Relaxation rate of a facilitated spin chain with additive rates

In equilibrium the sites of an infinite chain independently hold 0 or 1, with probabilities 1/2 and 1/2. Site i is redrawn at a rate equal to the number of the sets {i − 1} and {i − 2, i + 1, i + 2} that hold only 1's. Bound the generator's gap Δ.

All bounds are rounded outwards (lower ones down, upper ones up). The percentage width comes from the printed bounds, as does the percentage after “at least”, which is rounded down.

Minus the generator is H = Σhᵢ, where hᵢ = g(1 − average over site i), and the rate g depends on the context, which is written with a dot for that site. A site with 11 on its left is always mobile, so that string can spread to free any site, and only constants are invariant.

On 2 free sites (in parentheses) between fixed ones, the nonzero blocks of H are
00(10,11)00 (and 5 more with this spectrum): [[1,−1], [−1,1]]/2, eigenvalues 0, 1
01(00,01,10,11)00 (and 4 more with this spectrum): [[1,0,−1,0], [0,1,0,−1], [−1,0,2,−1], [0,−1,−1,2]]/2, characteristic polynomial x(x − 1)(2x² − 4x + 1), eigenvalues 0, (2 − √2)/2, 1, (2 + √2)/2
01(00,01,10,11)11: [[2,−1,−1,0], [−1,2,0,−1], [−1,0,3,−2], [0,−1,−2,3]]/2, characteristic polynomial x(x − 1)(2x² − 8x + 7), eigenvalues 0, 1, (4 − √2)/2, (4 + √2)/2
10(01,10,11)10 (and 1 more with this spectrum): [[1,0,−1], [0,1,−1], [−1,−1,2]]/2, eigenvalues 0, 1/2, 3/2
11(00,01,10,11)10: [[1,0,−1,0], [0,2,0,−2], [−1,0,2,−1], [0,−2,−1,3]]/2, characteristic polynomial x(4x³ − 16x² + 17x − 4), eigenvalues 0, 0.329, 1.26, 2.41
11(00,01,10,11)11: [[2,−1,−1,0], [−1,3,0,−2], [−1,0,3,−2], [0,−2,−2,4]]/2, characteristic polynomial x(2x − 3)(2x² − 9x + 8), eigenvalues 0, (9 − √17)/4, 3/2, (9 + √17)/4

On 3 free sites, the slowest blocks of H are
01(000,001,010,011,100,101,110,111)00 (and 1 more with this spectrum): [[1,0,0,0,−1,0,0,0], [0,1,0,0,0,−1,0,0], [0,0,2,−1,0,0,−1,0], [0,0,−1,2,0,0,0,−1], [−1,0,0,0,2,0,−1,0], [0,−1,0,0,0,2,0,−1], [0,0,−1,0,−1,0,3,−1], [0,0,0,−1,0,−1,−1,3]]/2, characteristic polynomial x(x − 1)²(2x² − 4x + 1)(2x³ − 8x² + 8x − 1), eigenvalues 0, 0.145, (2 − √2)/2, 1 (×2), 1.40, …
11(000,001,010,011,100,101,110,111)00 (and 1 more with this spectrum): [[1,0,0,0,−1,0,0,0], [0,1,0,0,0,−1,0,0], [0,0,2,−1,0,0,−1,0], [0,0,−1,3,0,0,0,−2], [−1,0,0,0,2,0,−1,0], [0,−1,0,0,0,2,0,−1], [0,0,−1,0,−1,0,3,−1], [0,0,0,−2,0,−1,−1,4]]/2, characteristic polynomial x(x − 1)(16x⁶ − 128x⁵ + 380x⁴ − 524x³ + 337x² − 87x + 7), eigenvalues 0, 0.147, 0.314, 1, 1.13, …

Upper bounds. A test function Σₓe^(ikx)uₓ gives Δ ≤ f/S, its Dirichlet form over its variance, per site. Below, [w] is 1 where the string w occurs and 0 elsewhere. For u = [000000] at k = 0, f sums probability × rate × |change|² over one direction of each move that contributes: 1(1→0)00000 1/128 × 1/2 × 1. S is the Fourier sum of the covariances at all distances. The best few distinct bounds from each length of string, with k the best multiple of π/2 or π/3 for each u:
u | mean | covariance at distance 0, 1, … | k | S | f | Δ ≤
[0] | 1/2 | 1/4 | 0 | 1/4 | 5/32 | 5/8
[00] | 1/4 | 3/16, 1/16 | 0 | 5/16 | 5/64 | 1/4
[01] | 1/4 | 3/16, −1/16 | π | 5/16 | 9/64 | 9/20
[000] | 1/8 | 7/64, 3/64, 1/64 | 0 | 15/64 | 1/32 | 2/15
[001] | 1/8 | 7/64, −1/64, −1/64 | π/2 | 9/64 | 3/64 | 1/3
[0000] | 1/16 | 15/256, 7/256, 3/256, 1/256 | 0 | 37/256 | 1/64 | 4/37
[00000] | 1/32 | 31/1024, 15/1024, 7/1024, 3/1024, … | 0 | 83/1024 | 1/128 | 8/83
[000000] | 1/64 | 63/4096, 31/4096, 15/4096, 7/4096, … | 0 | 177/4096 | 1/256 | 16/177
Optimizing u on 2, 3, 7, 9 sites (2, 4, 64, 256 parameters, 0.3 s) gives Δ ≤ 0.239, 0.120, 0.0557, 0.0482 at k = 0.

Lower bounds. Let εₘ be the least nonzero level of m consecutive terms with the worst fixed boundary. Terms more than 2 apart commute, so their products are ≥ 0, and ‖h‖ ≤ 2. Squaring the block and adding its translates, as Knabe did, then gives Δ ≥ (mεₘ − 2² × 2)/(m − 2), which no length below makes positive. More flexibly, a semidefinite program makes Σᵢⱼhᵢhⱼ/(m − |i − j|) − γΣhᵢ/m + Y⊗1 − 1⊗Y ≥ 0 on the block, where Y acts on the excited states of m − 1 terms, within each class of strings that they connect. Over all translates Y cancels and only distant products are missing, so H² ≥ γH and Δ ≥ γ.
m | largest matrix | εₘ ≥ | that boundary | unknowns in Y | γ | seconds
3 | 8 | 0.1453 | 01…00 | 60 | fails (≈ −0.30) | 0.03
4 | 16 | 0.1007 | 01…00 | 312 | fails (≈ −0.0034) | 0.07
5 | 32 | 0.0784 | 01…00 | 1368 | 0.0236 | 1
6 | 64 | 0.0662 | 01…00 | 5720 | 0.0287 | 32
7 | 128 | 0.0585 | 01…00 | – | not run | 0.1
8 | 256 | 0.0533 | 01…00 | – | not run | 0.4

What mattered at m = 5. Each version of that inequality is limited by a worst block state (uncertified), whose products at distance 0, 1, … add up to about the best γ, in units of its energy. With Y = 0 it has 47, 7, 44, 1, 1% of its energy on successive terms, whereas Y forces equal shares.
version | % of its energy in the leading contexts | products by distance | γ
Y = 0 | 10·11: 50, 01·00: 11, 11·01: 7, 01·11: 6, the rest: 26 | 1.054, −0.173, −1.164, 0.003, 0.001 | none
no products beyond distance 2 | 11·00: 36, 11·01: 17, 11·10: 12, 01·00: 11, the rest: 24 | 1.041, −0.848, −0.255 | none
full | 11·00: 71, 01·00: 15, 11·10: 7, 01·10: 3, the rest: 4 | 1.0011, −1.0472, 0.0517, 0.0141, 0.0039 | 0.0236

So 0.0287 ≤ Δ ≤ 0.0482, a width of 40% of the upper bound. The level ε₈ exceeds Δ by at least 10%.